At which order in the interaction does each density-matrix bound fail? The borylmethyl anion (H₂BCH₂⁻), (6e, 6o)

The model geometry is planar C2v, with these bond lengths in Å: B–C 1.46; C–H1, C–H2 1.10; B–H3, B–H4 1.24. Angles: H1–C–B 124°, H3–B–C 122°. H is the Coulomb Hamiltonian of 6 electrons in the 6 active orbitals of a ¹A₁ CASSCF/cc-pVDZ solution, with 5 inner orbitals (4 a₁, 1 b₂) kept full. The orbitals listed are the canonical Hartree–Fock orbitals of this H. This finite model is defined by its integrals in double precision, and its lower bounds say nothing about the continuum.

Orbitals (C2v labels; main atomic weights):
1 (a₁): σ(C–H); H1/H2 1s 48%, C 2p 29%
2 (b₂): σ(C–H); C 2p 50%, H1/H2 1s 49%
3 (b₁): π(B–C); C 2p 63%, B 2p 36%
4 (b₁): π*(B–C); B 2p 53%, C 2p 37%, non-valence 10%
5 (a₁): σ*(C–H); H1/H2 1s 50%, C 2s 26%
6 (b₂): σ*(C–H); H1/H2 1s 44%, C 2p 42%, non-valence 13%

The determinant Φ with occupations |222000⟩ lies at −64.8265 hartree. E is H's lowest singlet eigenvalue, in millihartree (mEh) from there, and −E will be called the correlation energy. Now let F be Φ's Fock operator and H(λ) = F + λ(H − F), with integrals again in double precision. E(λ) is its lowest singlet eigenvalue minus ⟨Φ|H(λ)|Φ⟩. How do the lower bounds on E(λ)/λ² depend on λ?

Energy bounds are rounded outwards (lower ones down, upper ones up). The gaps and percentages that follow come from the printed numbers.

⟨H⟩ is linear in the one- and two-electron density matrices (the moments), so its minimum under conditions that every state obeys is a lower bound, here certified in interval arithmetic. The minimizing moments are called the optimum. With annihilators a, occupations n = a†a and their total N, ⟨B†B⟩ ≥ 0 for any linear combination B of monomials aa (D), a†a† (Q) or a†a (G). For aaa (T1) or a†aa (T2), the three-electron terms cancel in ⟨B†B + BB†⟩ ≥ 0. The moments are spin-invariant, and obey the sum rules ⟨X(N − 6)⟩ = ⟨XS_z⟩ = 0 for X = 1 or a†a.

The orbital energies are −487, −295, −58, 561, 826, 932 mEh. As λ → 0, E/λ² tends to the MP2 energy. In it, moving electrons i,j → a,b gives −c(x² + y² − xy)/Δ, with the repulsion integrals x = (i,a|j,b) and y = (i,b|j,a), the rise Δ in orbital energies, and c = 1, 2 or 4 orderings of the indices. The largest terms are:
3,3 → 4,4: (3,4|3,4) = 116, so −116²/1238 = −10.9
1,2 → 5,6: (1,5|2,6) = −94 and (1,6|2,5) = −47, so −4×(94² + 47² − 94×47)/2540 = −10.4
1,3 → 4,5: (1,4|3,5) = 19 and (1,5|3,4) = 62, so −4×(19² + 62² − 19×62)/1932 = −6.3
2,3 → 4,6: (2,4|3,6) = −8 and (2,6|3,4) = −56, so −4×(8² + 56² − 8×56)/1846 = −6.0
1,1 → 5,5: (1,5|1,5) = 120, so −120²/2626 = −5.5
2,2 → 6,6: (2,6|2,6) = 112, so −112²/2454 = −5.1
2,2 → 5,5: (2,5|2,5) = 62, so −62²/2242 = −1.7
From unrounded integrals, all terms add up to −47.23 (uncertified).

Bounds on E/λ², from above by the numerically exact full-CI state Ψ, with each gap as a share of that correlation energy. Pauli caps each spin orbital at one electron, and – was not solved.
λ | weight of Φ | upper | D+Pauli | DQ | DG | DQG | DQG+T1 | DQG+T1+T2
1/32 | 0.99998 | −47.562 | −18420 (38628%) | −190.4 (300%) | −51.15 (7.5%) | −49.386 (3.8%) | −47.811 (0.52%) | –
1/16 | 0.99990 | −47.898 | −9321 (19360%) | −191.8 (300%) | −51.53 (7.6%) | −49.760 (3.9%) | −48.146 (0.52%) | –
1/8 | 0.9996 | −48.5915 | −4776 (9729%) | −194.8 (301%) | −52.33 (7.7%) | −50.536 (4.0%) | −48.842 (0.52%) | −48.5920 (0.0010%)
1/4 | 0.9982 | −50.0710 | −2514 (4921%) | −201.2 (302%) | −54.06 (8.0%) | −52.21 (4.3%) | −50.338 (0.53%) | −50.0735 (0.0050%)
1/2 | 0.9918 | −53.4837 | −1411 (2538%) | −215.7 (303%) | −58.10 (8.6%) | −56.11 (4.9%) | −53.849 (0.68%) | −53.5017 (0.034%)
1 | 0.952 | −63.1643 | −950 (1404%) | −257.5 (308%) | −69.71 (10%) | −67.44 (6.8%) | −64.104 (1.5%) | −63.3191 (0.25%)
2 | 0.369 | −121.451 | −819 (574%) | −511 (321%) | −129.41 (6.6%) | −127.78 (5.2%) | −123.85 (2.0%) | −122.119 (0.55%)
−1/2 | 0.9949 | −42.7322 | −1918 (4388%) | −169.5 (297%) | −45.74 (7.0%) | −44.269 (3.6%) | −43.091 (0.84%) | −42.7375 (0.012%)
−1 | 0.983 | −39.2709 | −1081 (2653%) | −154.6 (294%) | −42.05 (7.1%) | −40.791 (3.9%) | −39.844 (1.5%) | −39.2971 (0.067%)
seconds at λ = 1 | – | – | 0.02 | 0.03 | 0.04 | 0.05 | 0.08 | 0.3

If a gap in E goes as λᵖ, then doubling λ multiplies the gap in E/λ² by 2ᵖ⁻².
conditions | λ | p
D+Pauli | 1/32 to 1/16 | 2 + log₂(9273.102/18372.438) = 1.0
DQ | 1/32 to 1/16 | 2 + log₂(143.902/142.838) = 2.0
DG | 1/32 to 1/16 | 2 + log₂(3.632/3.588) = 2.0
DQG | 1/32 to 1/16 | 2 + log₂(1.862/1.824) = 2.0
DQG+T1 | 1/32 to 1/16 | 2 + log₂(0.248/0.249) = 2.0
DQG+T1+T2 | 1/4 to 1/2 | 2 + log₂(0.0180/0.0025) = 4.8
To judge by these couplings: D+Pauli fails already at first order; DQ, DG, DQG and DQG+T1 get the second-order (MP2) term wrong; DQG+T1+T2 has an error that falls much faster than λ².

An eigenvalue is the least value of a condition's mean square over B with coefficients of norm 1. These are uncertified, like the moments below (– if above −10⁻⁵).
λ | 1/8 | 1/4 | 1/2 | 1 | 2 | −1/2 | −1
G at the DQ optimum | −0.011 | −0.047 | −0.19 | −0.75 | −2.0 | −0.12 | −0.32
T1 at the DQG optimum | −0.00005 | −0.00018 | −0.00070 | −0.0034 | −0.047 | −0.00040 | −0.0012
T2 at the DQG optimum | −0.00007 | −0.00028 | −0.0011 | −0.0054 | −0.063 | −0.00069 | −0.0018

At λ = 1/4, the DQ optimum violates G, for example on orbitals 5, 6 [σ*(C–H)]. Take B₁ = a†₅↑a₆↓ and B₂ = a†₆↑a₅↓.
rounded mean of | Ψ | DQ
B₁†B₁ = (1−n₅↑)n₆↓ = n₆↓ − n₅↑n₆↓ | 0.0003 | −0.0003
B₂†B₂ = n₅↓(1−n₆↑) = n₅↓ − n₅↓n₆↑ | 0.0003 | −0.0003
B₁†B₂ = a†₆↓a₅↑a†₆↑a₅↓ = −a†₆↑a†₆↓a₅↓a₅↑ | −0.0001 | −0.0015
The last column's −0.0003 for B₁ is already impossible, and the cross term makes it worse. For B = B₁ + B₂, ⟨B†B⟩ = −0.0003 − 0.0003 − 2×0.0015 = −0.0036, against 0.0004 in Ψ.

At λ = 1/4, the DQG optimum violates T1, for example on orbitals 1 [σ(C–H)], 4 [π*(B–C)] and 5 [σ*(C–H)]. For B = a₅↑a₄↓a₁↑ (braces are anticommutators), {B†, B} = n₁↑n₄↓n₅↑ + (1−n₁↑)(1−n₄↓)(1−n₅↑) = 1 − n₁↑ − n₄↓ − n₅↑ + n₁↑n₄↓ + n₁↑n₅↑ + n₄↓n₅↑ has the mean 0.00006 in Ψ, but −0.00005 in that optimum.

At λ = 1/4, the DQG optimum violates T2, for example on orbitals 1 [σ(C–H)], 3 [π(B–C)], 4 [π*(B–C)] and 5 [σ*(C–H)]. Take B₁ = a†₄↓a₅↓a₅↑ and B₂ = a†₃↓a₅↓a₁↑.
rounded mean of | Ψ | DQG
{B₁†, B₁} = (1−n₄↓)n₅↑n₅↓ + n₄↓(1−n₅↑)(1−n₅↓) = n₄↓ − n₄↓n₅↑ − n₄↓n₅↓ + n₅↑n₅↓ | 0.00099 | 0.00099
{B₂†, B₂} = n₁↑(1−n₃↓)n₅↓ + (1−n₁↑)n₃↓(1−n₅↓) | 0.00021 | 0.00002
{B₁†, B₂} = [n₅↓ + (1−n₅↓)]a†₃↓a†₅↑a₄↓a₁↑ = a†₃↓a†₅↑a₄↓a₁↑ | −0.00030 | −0.00030
In the last column the cross term's size exceeds the Cauchy–Schwarz limit √(0.00099×0.00002) = 0.00014. For B = B₁ + 3B₂, ⟨B†B + BB†⟩ = 0.00099 + 9×0.00002 − 6×0.00030 = −0.00063, against 0.00108 in Ψ.

At λ = 2, the DQ optimum violates G, for example on orbitals 1 [σ(C–H)], 3 [π(B–C)], 4 [π*(B–C)] and 5 [σ*(C–H)]. Take B₁ = a†₁↑a₅↑ and B₂ = a†₃↓a₄↓.
rounded mean of | Ψ | DQ
B₁†B₁ = (1−n₁↑)n₅↑ = n₅↑ − n₁↑n₅↑ | 0.114 | 0.081
B₂†B₂ = (1−n₃↓)n₄↓ = n₄↓ − n₃↓n₄↓ | 0.339 | −0.010
B₁†B₂ = a†₅↑a₁↑a†₃↓a₄↓ = −a†₃↓a†₅↑a₄↓a₁↑ | −0.072 | −0.485
The last column's −0.010 for B₂ is already impossible, and the cross term makes it worse. For B = B₁ + B₂, ⟨B†B⟩ = 0.081 − 0.010 − 2×0.485 = −0.899, against 0.309 in Ψ.

At λ = −1, the DG optimum violates Q, for example on orbitals 1 [σ(C–H)], 3 [π(B–C)] and 4 [π*(B–C)]. Take B₁ = a†₄↑a†₄↓, B₂ = a†₃↑a†₃↓ and B₃ = a†₁↑a†₁↓.
rounded mean of | Ψ | DG
B₁†B₁ = (1−n₄↑)(1−n₄↓) = 1 − n₄↑ − n₄↓ + n₄↑n₄↓ | 0.9892 | 0.9894
B₂†B₂ = (1−n₃↑)(1−n₃↓) = 1 − n₃↑ − n₃↓ + n₃↑n₃↓ | 0.0050 | 0.0051
B₃†B₃ = (1−n₁↑)(1−n₁↓) = 1 − n₁↑ − n₁↓ + n₁↑n₁↓ | 0.0017 | 0.0018
B₁†B₂ = a₄↓a₄↑a†₃↑a†₃↓ = a†₃↑a†₃↓a₄↓a₄↑ | 0.0699 | 0.0737
B₁†B₃ = a₄↓a₄↑a†₁↑a†₁↓ = a†₁↑a†₁↓a₄↓a₄↑ | 0.0120 | 0.0291
B₂†B₃ = a₃↓a₃↑a†₁↑a†₁↓ = a†₁↑a†₁↓a₃↓a₃↑ | 0.0012 | −0.0005
For B = B₁ − 8B₂ − 6B₃, the last column gives ⟨B†B⟩ = 0.9894 + 64×0.0051 + 36×0.0018 − 16×0.0737 − 12×0.0291 − 96×0.0005 = −0.1958, against 0.2232 in Ψ.

The DQ gap is 30 times the DG gap with repulsion (λ = 1), and 41 times it with attraction (λ = −1).